Confining the equilibrium size of ¹A₁g in two electrons on six charges 1/3 (regular hexagon)

Two electrons move in the continuum around fixed point charges: X(1), X(2), X(3), X(4), X(5) and X(6) go round a regular hexagon of side R. In atomic units Ĥ = h₁ + h₂ + 1/r₁₂ + C/R, with h = −∇²/2 − (1/3)/r_X(1) − (1/3)/r_X(2) − (1/3)/r_X(3) − (1/3)/r_X(4) − (1/3)/r_X(5) − (1/3)/r_X(6). Here C/R is the centres' exact repulsion, so C is 6·(1/9)/1 + 6·(1/9)/1.732 + 3·(1/9)/2 ≈ 1.218. The point group is D6h, with X(1) at (1.00, 0, 0)R and the others placed by symmetry. E(R) is the lowest level in ¹A₁g (totally symmetric). Where is its minimum, with the shape held fixed?

Bounds are rounded outwards (lower ones down, upper ones up), C is rounded down in the bound for small R, and each chord's constant term comes from its rounded slope. Gaps and percentages come from the printed numbers, and the gaps are rounded up.

At each size, h is replaced by certified lower bounds on its levels, and 1/r₁₂ by the smaller (Q r₁₂ Q)⁻¹ on a set Q of orbital pairs. That is Bazley's lower bound on E, and it also gives a ρ below the next level. A normalized ψ of K correlated Gaussians gives the upper bound λ, with residual r = (Ĥ − λ)ψ. For a shift c that makes Ĥ + c positive, (Ĥ − E)(Ĥ − ρ)/(Ĥ + c) ≥ 0. This weighted form of Temple's inequality puts E within the gap μ(ρ + c)/(ρ − λ) of λ, for a certified μ ≥ ⟨r|(Ĥ + c)⁻¹|r⟩, rounded up far enough to cover the rounding of λ. An uncertified scan with a small basis locates the well and guides the choice of sizes. At R = 1.75, where ρ = −0.189 and c = 1.394:

K | λ | weighted gap
8 | −0.40112 | 0.000853·1.205/0.21212 ≤ 0.00485
16 | −0.401428 | 0.000124·1.205/0.212428 ≤ 0.000704
32 | −0.4014687 | 1.42×10⁻⁵·1.205/0.2124687 ≤ 0.0000806
64 | −0.40147339 | 1.24×10⁻⁶·1.205/0.21247339 ≤ 0.00000704
128 | −0.401473773 | 1.37×10⁻⁷·1.205/0.212473773 ≤ 0.000000777

The well's lowest upper bound is U = −0.401473773, at R = 1.75. Other sizes, each with its own c, can do with fewer Gaussians where they lie well above that:

R | Bazley | ρ | K | λ | weighted gap | best lower bound L | seconds
0.5 | 0.3447 | 0.850 | 8 | 0.3681 | 0.00184·3.114/0.4819 ≤ 0.0119 | 0.3562 | 11
1.25 | −0.3829 | −0.091 | 16 | −0.370306 | 0.000123·1.525/0.279306 ≤ 0.000672 | −0.370978 | 11
1.64 | −0.4080 | −0.177 | 32 | −0.4004396 | 1.56×10⁻⁵·1.251/0.2234396 ≤ 0.0000874 | −0.4005270 | 17
1.73 | −0.4082 | −0.187 | 128 | −0.401431336 | 1.52×10⁻⁷·1.199/0.214431336 ≤ 0.000000850 | −0.401432186 | 140
1.748 | −0.4082 | −0.189 | 128 | −0.401472124 | 1.52×10⁻⁷·1.205/0.212472124 ≤ 0.000000863 | −0.401472987 | 150
1.75 | −0.4081 | −0.189 | 128 | −0.401473773 | 1.37×10⁻⁷·1.205/0.212473773 ≤ 0.000000777 | −0.401474550 | 160
1.762 | −0.4080 | −0.190 | 128 | −0.401471865 | 1.32×10⁻⁷·1.189/0.211471865 ≤ 0.000000743 | −0.401472608 | 140
1.783 | −0.4079 | −0.193 | 128 | −0.401421589 | 1.32×10⁻⁷·1.174/0.208421589 ≤ 0.000000744 | −0.401422333 | 140
1.9 | −0.4060 | −0.226 | 32 | −0.4001857 | 1.49×10⁻⁵·1.103/0.1741857 ≤ 0.0000944 | −0.4002801 | 15
2.5 | −0.3844 | −0.247 | 16 | −0.380348 | 0.000128·0.746/0.133348 ≤ 0.000717 | −0.381065 | 9.3
5.5 | −0.2733 | −0.226 | 8 | −0.27253 | 0.000850·0.383/0.04653 ≤ 0.00700 | −0.2733 | 7.9
12 | −0.1818 | −0.162 | 8 | −0.18094 | 0.000586·0.517/0.01894 ≤ 0.01600 | −0.1818 | 14

Scaling lengths by R turns R²Ĥ into a kinetic energy plus R times a fixed potential, so R²E is concave and lies above its chords. Between sizes a and b, R²(E − U) is therefore at least its own chord less |U|(R − a)(b − R). Give each size with L > U the reach w = R√((L − U)/|U|), rounded down. By Cauchy–Schwarz, E stays above U between two sizes whose reaches add up to more than the step between them:

R | L − U | w | w + next w, against the step
0.5 | 0.757673773 | 0.686 | 1.03 > 0.75
1.25 | 0.030495773 | 0.344 | 0.4236 > 0.39
1.64 | 0.000946773 | 0.0796 | 0.0972 > 0.09
1.73 | 0.000041587 | 0.0176 | 0.02004 > 0.018
1.748 | 0.000000786 | 0.00244 | —
1.75 | −0.000000777 | no reach | —
1.762 | 0.000001165 | 0.003 | 0.0231 > 0.021
1.783 | 0.000051440 | 0.0201 | 0.1231 > 0.117
1.9 | 0.001193673 | 0.103 | 0.666 > 0.6
2.5 | 0.020408773 | 0.563 | 3.663 > 3
5.5 | 0.128173773 | 3.1 | 11.97 > 6.5
12 | 0.219673773 | 8.87 | —

For small R, uniting the centres and dropping the electrons' repulsion (1s², charge 2) gives E ≥ −4 + 1.2182/R, which is at least 0.06 up to R = 0.3. Its reach there is 0.321, and 1.007 > 0.2 joins it to R = 0.5. For large R, the lowest level of h is above −0.1687 at R = 12 and never falls on stretching (Lieb and Simon), so from there on E ≥ −0.3374 > U. Over all R, then, E is lowest between R = 1.748 and 1.762 (±0.40%). The chords there, rounded down to R²E ≥ 1.232289433 − 1.406745853R and 1.237067514 − 1.409476185R, keep E above −0.40147456 and −0.40147832, so that minimum is in [−0.40147832, −0.401473773]. The minimum is between 0.290362661 and 0.29036721 below separated centres with one 1s electron on a charge 1/3 and one 1s electron on another charge 1/3 (−1/18 − 1/18 = −1/9), a depth known to ±0.00078%. Other ways of breaking up, or of changing shape, may lie lower. Bazley's bounds alone first exceed U at R = 1.25 and 2.5, going outwards.